Three-index conditions on a few orbitals: 2-azabutadiene (H₂CCHNCH₂) with its C2–N–C3–H4 dihedral at 140°, (6e, 6o)

The model geometry is C1, with these bond lengths in Å: C1–C2 1.33; C2–N 1.37; C3–N 1.25; C1–H1 1.07; C1–H2 1.08; C2–H3 1.08; C3–H4 1.08; C3–H5 1.09. Angles: N–C2–C1 125°, C3–N–C2 124°, H3–C2–C1 122°, H1–C1–C2 122°, H2–C1–C2 121°, H4–C3–N 118°, H5–C3–N 124°. Dihedrals: C3–N–C2–C1 52°, N–C2–C1–H1 172°, H2–C1–C2–N −4°, H4–C3–N–C2 −176°, H5–C3–N–C2 5°, H3–C2–C1–H1 0°. From there the two halves turn rigidly about C3–N, until the dihedral C2–N–C3–H4 is 140°. H is the Coulomb Hamiltonian of 6 electrons in the 6 natural orbitals of a singlet CASSCF/6-31G solution, with 12 inner orbitals kept full. This finite model is defined by its integrals in double precision, and its lower bounds say nothing about the continuum.

Orbitals (main atomic weights):
1: σ(C3–N); N 2p 51%, C3 2p 32%
2: π(C–C, C–N); N 2p 38%, C2 2p 25%, C3 2p 23%
3: π(C1–C2, C3–N); C1 2p 38%, C2 2p 24%, C3 2p 22%
4: π*(C1–C2, C3–N); C1 2p 35%, C3 2p 28%, C2 2p 25%
5: π*(C–C, C–N); N 2p 33%, C3 2p 27%, C2 2p 25%
6: σ*(C3–N); C3 2p 30%, N 2p 26%, C3 2s 23%

The determinant Φ with occupations |222000⟩ lies at −170.7952 hartree. E is H's lowest singlet eigenvalue, in millihartree (mEh) from there, and −E will be called the correlation energy. On which orbitals must T1 and T2′ be imposed to mend the DQG lower bound?

Energy bounds are rounded outwards (lower ones down, upper ones up). The gaps and percentages that follow come from the printed numbers.

⟨H⟩ is linear in the one- and two-electron density matrices (the moments), so its minimum under conditions that every state obeys is a lower bound, here certified in interval arithmetic. The minimizing moments are called the optimum. With annihilators a, occupations n = a†a and their total N, ⟨B†B⟩ ≥ 0 for any linear combination B of monomials aa (D), a†a† (Q) or a†a (G). For aaa (T1) or a†aa (T2), the three-electron terms cancel in ⟨B†B + BB†⟩ ≥ 0. T2′ is ⟨B†B + CC†⟩ ≥ 0, where C is of type a†aa and B adds single annihilators to it. The moments are spin-invariant, and obey the sum rules ⟨X(N − 6)⟩ = ⟨XS_z⟩ = 0 for X = 1 or a†a.

Full CI (175 singlet functions) gives a state Ψ with the leading weights |222000⟩ 0.902, |211110⟩ 0.032, |220200⟩ 0.027, |202020⟩ 0.0070, |220020⟩ 0.0064, |202200⟩ 0.0061 and occupations 1.982, 1.928, 1.889, 0.110, 0.073, 0.018. Ψ proves E ≤ −99.0730 and is numerically exact, so a lower bound's gap to that is its own slack. DQG gives E ≥ −103.24 in 0.1 s, a gap of 4.167 mEh, or 4.2% of the correlation energy.

Restricted to k orbitals, T1 and T2′ are matrices with one row for each operator, or k(2k² − k + 1) spin-adapted rows. The DQG optimum, with (uncertified) occupations 1.981, 1.924, 1.880, 0.119, 0.077, 0.019, violates them by over 10⁻⁵ on 2 of the 15 pairs, 14 of the 20 triples and 15 of the 15 quadruples of orbitals. An eigenvalue is the least value of a condition's mean square over B with coefficients of norm 1. Each line below adds the conditions on one of the most violated sets to DQG, or on all sets of a size at once, as separate matrices.
orbitals | rows | lowest eigenvalue | E ≥ | DQG gap closed
{3,4} | 14 | −0.0013 | −103.24 | 0%
{1,6} | 14 | −0.00030 | −103.21 | 0.7%
{2,4,5} | 48 | −0.0050 | −102.91 | 7.9%
{3,4,5} | 48 | −0.0045 | −102.86 | 9.1%
{2,3,4} | 48 | −0.0042 | −103.02 | 5.3%
{2,3,4,5} | 116 | −0.0092 | −102.22 | 24%
{2,4,5,6} | 116 | −0.0057 | −102.84 | 9.6%
{1,3,4,5} | 116 | −0.0054 | −102.59 | 16%
{1,2,4,5} | 116 | −0.0054 | −102.72 | 12%
all pairs | 210 | – | −103.21 | 0.7%
all triples | 960 | – | −102.44 | 19%
all quadruples | 1740 | – | −101.15 | 50%

Now grow the best of those quadruples, 2 [π(C–C, C–N)], 3 [π(C1–C2, C3–N)], 4 [π*(C1–C2, C3–N)] and 5 [π*(C–C, C–N)], by adding each time the orbital that exposes the lowest eigenvalue. The DQG optimum violates T1 on the set. Take B₁ = a₄↑a₂↓a₂↑, B₂ = a₅↑a₃↑a₂↓ and B₃ = a₄↓a₃↑a₂↑ (braces are anticommutators).
rounded mean of | Ψ | DQG
{B₁†, B₁} = n₂↑n₂↓n₄↑ + (1−n₂↑)(1−n₂↓)(1−n₄↑) = 1 − n₂↑ − n₂↓ − n₄↑ + n₂↑n₂↓ + n₂↑n₄↑ + n₂↓n₄↑ | 0.0353 | 0.0418
{B₂†, B₂} = n₂↓n₃↑n₅↑ + (1−n₂↓)(1−n₃↑)(1−n₅↑) | 0.0153 | 0.0069
{B₃†, B₃} = n₂↑n₃↑n₄↓ + (1−n₂↑)(1−n₃↑)(1−n₄↓) | 0.0025 | 0.0026
{B₁†, B₂} = −[n₂↓ + (1−n₂↓)]a†₂↑a†₄↑a₅↑a₃↑ = −a†₂↑a†₄↑a₅↑a₃↑ | 0.0194 | 0.0177
{B₁†, B₃} = [n₂↑ + (1−n₂↑)]a†₂↓a†₄↑a₄↓a₃↑ = a†₂↓a†₄↑a₄↓a₃↑ | −0.0001 | −0.0011
{B₂†, B₃} = [n₃↑ + (1−n₃↑)]a†₂↓a†₅↑a₄↓a₂↑ = a†₂↓a†₅↑a₄↓a₂↑ | 0.0021 | 0.0029
For B = B₁ − 2B₂ + B₃, the last column gives ⟨B†B + BB†⟩ = 0.0418 + 4×0.0069 + 0.0026 − 4×0.0177 − 2×0.0011 − 4×0.0029 = −0.0126, against 0.0128 in Ψ.
The DQG optimum violates T2′ on the set. Take B₁ = a†₂↓a₄↑a₂↑, B₂ = a†₅↓a₅↑a₄↑ and B₃ = a†₄↓a₅↑a₄↑.
rounded mean of | Ψ | DQG
{B₁†, B₁} = n₂↑(1−n₂↓)n₄↑ + (1−n₂↑)n₂↓(1−n₄↑) = n₂↓ − n₂↑n₂↓ + n₂↑n₄↑ − n₂↓n₄↑ | 0.0154 | 0.0071
{B₂†, B₂} = n₄↑n₅↑(1−n₅↓) + (1−n₄↑)(1−n₅↑)n₅↓ | 0.0038 | 0.0039
{B₃†, B₃} = n₄↑(1−n₄↓)n₅↑ + (1−n₄↑)n₄↓(1−n₅↑) | 0.0027 | 0.0032
{B₁†, B₂} = −[n₄↑ + (1−n₄↑)]a†₂↑a†₅↓a₅↑a₂↓ = −a†₂↑a†₅↓a₅↑a₂↓ | −0.0017 | −0.0042
{B₁†, B₃} = −[n₄↑ + (1−n₄↑)]a†₂↑a†₄↓a₅↑a₂↓ = −a†₂↑a†₄↓a₅↑a₂↓ | −0.0021 | −0.0029
{B₂†, B₃} = −[n₄↑n₅↑ − (1−n₄↑)(1−n₅↑)]a†₄↓a₅↓ = (1 − n₄↑ − n₅↑)a†₄↓a₅↓ | −0.0023 | −0.0032
For B = B₁ + B₂ + B₃, the last column gives ⟨B†B + BB†⟩ = 0.0071 + 0.0039 + 0.0032 − 2×0.0042 − 2×0.0029 − 2×0.0032 = −0.0064, against 0.0097 in Ψ. With 116 rows on {2,3,4,5} (0.2 s), E ≥ −102.22: 24% of the DQG gap is closed.

Adding orbital 1 or 6 would expose an eigenvalue of −0.0039 or −0.0041, so 6 [σ*(C3–N)] is next. The previous optimum violates T1 on the enlarged set. Take B₁ = a₆↓a₅↑a₂↑, B₂ = a₆↓a₄↑a₃↑, B₃ = a₆↑a₅↑a₂↓ and B₄ = a₆↑a₄↑a₃↓, with {B₁†, B₄} = {B₂†, B₃} = 0.
rounded mean of | Ψ | optimum
{B₁†, B₁} = n₂↑n₅↑n₆↓ + (1−n₂↑)(1−n₅↑)(1−n₆↓) = 1 − n₂↑ − n₅↑ − n₆↓ + n₂↑n₅↑ + n₂↑n₆↓ + n₅↑n₆↓ | 0.01856 | 0.01844
{B₂†, B₂} = n₃↑n₄↑n₆↓ + (1−n₃↑)(1−n₄↑)(1−n₆↓) | 0.01887 | 0.01791
{B₃†, B₃} = n₂↓n₅↑n₆↑ + (1−n₂↓)(1−n₅↑)(1−n₆↑) | 0.01541 | 0.01389
{B₄†, B₄} = n₃↓n₄↑n₆↑ + (1−n₃↓)(1−n₄↑)(1−n₆↑) | 0.01521 | 0.01294
{B₁†, B₂} = [n₆↓ + (1−n₆↓)]a†₂↑a†₅↑a₄↑a₃↑ = a†₂↑a†₅↑a₄↑a₃↑ | −0.01776 | −0.01724
{B₁†, B₃} = [n₅↑ + (1−n₅↑)]a†₂↑a†₆↓a₆↑a₂↓ = a†₂↑a†₆↓a₆↑a₂↓ | 0.00086 | 0.00162
{B₂†, B₄} = [n₄↑ + (1−n₄↑)]a†₃↑a†₆↓a₆↑a₃↓ = a†₃↑a†₆↓a₆↑a₃↓ | 0.00054 | 0.00148
{B₃†, B₄} = [n₆↑ + (1−n₆↑)]a†₂↓a†₅↑a₄↑a₃↓ = a†₂↓a†₅↑a₄↑a₃↓ | −0.01361 | −0.01255
For B = B₁ + B₂ − B₃ − B₄, the last column gives ⟨B†B + BB†⟩ = 0.01844 + 0.01791 + 0.01389 + 0.01294 − 2×0.01724 − 2×0.00162 − 2×0.00148 − 2×0.01255 = −0.00260, against 0.00251 in Ψ.
The previous optimum violates T2′ on the enlarged set. Take B₁ = a†₂↓a₅↑a₂↑, B₂ = a†₃↓a₅↑a₃↑ and B₃ = a†₆↓a₆↑a₅↑.
rounded mean of | Ψ | optimum
{B₁†, B₁} = n₂↑(1−n₂↓)n₅↑ + (1−n₂↑)n₂↓(1−n₅↑) = n₂↓ − n₂↑n₂↓ + n₂↑n₅↑ − n₂↓n₅↑ | 0.02211 | 0.02261
{B₂†, B₂} = n₃↑(1−n₃↓)n₅↑ + (1−n₃↑)n₃↓(1−n₅↑) | 0.01445 | 0.01320
{B₃†, B₃} = n₅↑n₆↑(1−n₆↓) + (1−n₅↑)(1−n₆↑)n₆↓ | 0.00347 | 0.00234
{B₁†, B₂} = [n₅↑ + (1−n₅↑)]a†₂↑a†₃↓a₃↑a₂↓ = a†₂↑a†₃↓a₃↑a₂↓ | −0.01665 | −0.01630
{B₁†, B₃} = −[n₅↑ + (1−n₅↑)]a†₂↑a†₆↓a₆↑a₂↓ = −a†₂↑a†₆↓a₆↑a₂↓ | −0.00086 | −0.00162
{B₂†, B₃} = −[n₅↑ + (1−n₅↑)]a†₃↑a†₆↓a₆↑a₃↓ = −a†₃↑a†₆↓a₆↑a₃↓ | −0.00054 | −0.00148
For B = 2B₁ + 3B₂ + 3B₃, the last column gives ⟨B†B + BB†⟩ = 4×0.02261 + 9×0.01320 + 9×0.00234 − 12×0.01630 − 12×0.00162 − 18×0.00148 = −0.01138, against 0.02988 in Ψ. With 230 rows on {2,3,4,5,6} (0.4 s), E ≥ −101.23: 48% of the DQG gap is closed.

Orbital 1 [σ(C3–N)] comes last. The previous optimum violates T1 on the enlarged set. Take B₁ = a₆↑a₂↓a₂↑ and B₂ = a₆↑a₁↓a₁↑.
rounded mean of | Ψ | optimum
{B₁†, B₁} = n₂↑n₂↓n₆↑ + (1−n₂↑)(1−n₂↓)(1−n₆↑) = 1 − n₂↑ − n₂↓ − n₆↑ + n₂↑n₂↓ + n₂↑n₆↑ + n₂↓n₆↑ | 0.02084 | 0.02134
{B₂†, B₂} = n₁↑n₁↓n₆↑ + (1−n₁↑)(1−n₁↓)(1−n₆↑) | 0.00035 | −0.00002
{B₁†, B₂} = [n₆↑ + (1−n₆↑)]a†₂↑a†₂↓a₁↓a₁↑ = a†₂↑a†₂↓a₁↓a₁↑ | 0.00167 | 0.00271
The last column's −0.00002 for B₂ is already impossible, and the cross term makes it worse. For B = B₁ − 5B₂, ⟨B†B + BB†⟩ = 0.02134 − 25×0.00002 − 10×0.00271 = −0.00626, against 0.01289 in Ψ.
The previous optimum violates T2′ on the enlarged set. Take B₁ = a†₆↓a₆↑a₅↑ and B₂ = a†₃↓a₆↑a₁↑.
rounded mean of | Ψ | optimum
{B₁†, B₁} = n₅↑n₆↑(1−n₆↓) + (1−n₅↑)(1−n₆↑)n₆↓ = n₆↓ + n₅↑n₆↑ − n₅↑n₆↓ − n₆↑n₆↓ | 0.00347 | 0.00342
{B₂†, B₂} = n₁↑(1−n₃↓)n₆↑ + (1−n₁↑)n₃↓(1−n₆↑) | 0.00051 | 0.00010
{B₁†, B₂} = [n₆↑ + (1−n₆↑)]a†₃↓a†₅↑a₆↓a₁↑ = a†₃↓a†₅↑a₆↓a₁↑ | −0.00045 | −0.00120
In the last column the cross term's size exceeds the Cauchy–Schwarz limit √(0.00342×0.00010) = 0.00058. For B = B₁ + 2B₂, ⟨B†B + BB†⟩ = 0.00342 + 4×0.00010 − 4×0.00120 = −0.00098, against 0.00371 in Ψ. With 402 rows on {1,2,3,4,5,6} (1.2 s), E ≥ −99.1735: 98% of the DQG gap is closed, and 0.1005 mEh (0.10% of the correlation energy) is left.

Leaving one orbital out loses part of the full gain, from DQG to T1 and T2′ on all orbitals:
orbital | occupation in Ψ | E ≥ | share of the full gain lost
1 [σ(C3–N)] | 1.982 | −101.23 | 51%
2 [π(C–C, C–N)] | 1.928 | −101.53 | 58%
3 [π(C1–C2, C3–N)] | 1.889 | −101.56 | 59%
4 [π*(C1–C2, C3–N)] | 0.110 | −101.60 | 60%
5 [π*(C–C, C–N)] | 0.073 | −101.61 | 60%
6 [σ*(C3–N)] | 0.018 | −101.10 | 47%